Power iteration with two-sided bounds for two bosons and an impurity on a tetrahedron

The bonds ⟨ij⟩ are 1–2, 1–3, 1–4, 2–3, 2–4, 3–4. Two bosons hop with amplitude −t and an impurity with −t′. Two bosons on one site have energy U, and each boson on the impurity's site adds V. Enclose the lowest eigenvalue E₀ for
  (a) t = 3; t′ = 1; U = 3; V = 6
  (b) t = 1; t′ = 2; U = 4; V = 6
  (c) t = 1; t′ = 1; U = 4; V = −1
  (d) t = 1; t′ = 3; U = −2; V = 3

Bounds are rounded outwards (lower ones down, upper ones up). Percentages come from the rounded numbers as printed.

(a) Let ψ depend on the particles' sites, in the order named. No off-diagonal element is positive, so by Perron–Frobenius some ground state is nonnegative and has every symmetry. Up to the site permutations (1 2 3 4) and (1 2), and exchanging the bosons, the amplitudes (with their weights) are ψ₁ on [1,1,1] (4), ψ₂ on [1,1,2] (12), ψ₃ on [1,2,1] (24), ψ₄ on [1,2,3] (24). The weight w counts the configurations that share an amplitude. H is symmetric for the squared norm Σ wψ², and ⟨H⟩ = Σ wψ(Hψ)/Σ wψ². On the amplitudes, H acts as
  (Hψ)₁ = 15ψ₁ − 3ψ₂ − 18ψ₃
  (Hψ)₂ = −ψ₁ + ψ₂ − 6ψ₃ − 12ψ₄
  (Hψ)₃ = −3ψ₁ − 3ψ₂ − ψ₃ − 8ψ₄
  (Hψ)₄ = −6ψ₂ − 8ψ₃ − 7ψ₄

For any positive ψ, E₀ lies between the least and the greatest ratio Hψ/ψ (Collatz–Wielandt), taken entry by entry. A well-chosen constant minus H amplifies the ground state. Apply 10 − H repeatedly, removing common factors. Each row gives valid bounds, rounded outwards, with the first entry that sets each, and the best are kept:
ψ | Hψ | least ratio | greatest ratio
(1, 1, 1, 1) | (−6, −18, −15, −21) | −21.0000 (ψ₄) | −6.0000 (ψ₁)
(16, 28, 25, 31) | (−294, −510, −405, −585) | −18.8710 (ψ₄) | −16.2000 (ψ₃)
(454, 790, 655, 895) | (−7350, −14334, −11547, −16245) | −18.1509 (ψ₄) | −16.1894 (ψ₁)
The last ψ has ⟨H⟩ = −679695360/37834864 ≤ −17.9647.

Hence −18.1509 ≤ E₀ ≤ −17.9647, a gap of 1.0% of the trial energy's depth below the best unsymmetrized configuration (at 0). Numerically (uncertified) E₀ ≈ −17.9705, so the lower bound has 97% of the slack.

(b) Now
  (Hψ)₁ = 16ψ₁ − 6ψ₂ − 6ψ₃
  (Hψ)₂ = −2ψ₁ − 2ψ₃ − 4ψ₄
  (Hψ)₃ = −ψ₁ − ψ₂ + 2ψ₃ − 6ψ₄
  (Hψ)₄ = −2ψ₂ − 6ψ₃ − 4ψ₄

Apply 12 − H repeatedly:
ψ | Hψ | least ratio | greatest ratio
(1, 1, 1, 1) | (4, −8, −6, −12) | −12.0000 (ψ₄) | 4.0000 (ψ₁)
(4, 10, 9, 12) | (−50, −74, −68, −122) | −12.5000 (ψ₁) | −7.4000 (ψ₂)
(49, 97, 88, 133) | (−326, −806, −768, −1254) | −9.4286 (ψ₄) | −6.6530 (ψ₁)
The last ψ has ⟨H⟩ = (−63896 − 938184 − 1622016 − 4002768)/(9604 + 112908 + 185856 + 424536) ≤ −9.0419.

Hence −9.4286 ≤ E₀ ≤ −9.0419, a gap of 4.3% of the trial energy's depth below the best unsymmetrized configuration (at 0). Numerically E₀ ≈ −9.0647, so the lower bound has 94% of the slack.

(c) Now
  (Hψ)₁ = 2ψ₁ − 3ψ₂ − 6ψ₃
  (Hψ)₂ = −ψ₁ + 2ψ₂ − 2ψ₃ − 4ψ₄
  (Hψ)₃ = −ψ₁ − ψ₂ − 4ψ₃ − 4ψ₄
  (Hψ)₄ = −2ψ₂ − 4ψ₃ − 3ψ₄

Apply 3 − H repeatedly:
ψ | Hψ | least ratio | greatest ratio
(1, 1, 1, 1) | (−7, −5, −10, −9) | −10.0000 (ψ₃) | −5.0000 (ψ₂)
(10, 8, 13, 12) | (−82, −68, −118, −104) | −9.0770 (ψ₃) | −8.2000 (ψ₁)
(112, 92, 157, 140) | (−994, −802, −1392, −1232) | −8.8750 (ψ₁) | −8.7173 (ψ₂)
The last ψ has ⟨H⟩ = (−445312 − 885408 − 5245056 − 4139520)/(50176 + 101568 + 591576 + 470400) ≤ −8.8284.

Hence −8.875 ≤ E₀ ≤ −8.8284, a gap of 0.60% of the trial energy's depth below the best unsymmetrized configuration (at −1). Numerically E₀ ≈ −8.8287, so the lower bound has over 99% of the slack.

(d) Now
  (Hψ)₁ = 4ψ₁ − 9ψ₂ − 6ψ₃
  (Hψ)₂ = −3ψ₁ − 8ψ₂ − 2ψ₃ − 4ψ₄
  (Hψ)₃ = −ψ₁ − ψ₂ − 2ψ₃ − 8ψ₄
  (Hψ)₄ = −2ψ₂ − 8ψ₃ − 5ψ₄

Apply 1 − H repeatedly:
ψ | Hψ | least ratio | greatest ratio
(1, 1, 1, 1) | (−11, −17, −12, −15) | −17.0000 (ψ₂) | −11.0000 (ψ₁)
(12, 18, 13, 16) | (−192, −270, −184, −220) | −16.0000 (ψ₁) | −13.7500 (ψ₄)
(204, 288, 197, 236) | (−2958, −4254, −2774, −3332) | −14.7709 (ψ₂) | −14.0812 (ψ₃)
The last ψ has ⟨H⟩ = −49103472/3429912 ≤ −14.3162.

Hence −14.7709 ≤ E₀ ≤ −14.3162, a gap of 3.7% of the trial energy's depth below the best unsymmetrized configuration (at −2). Numerically E₀ ≈ −14.3291, so the lower bound has 97% of the slack.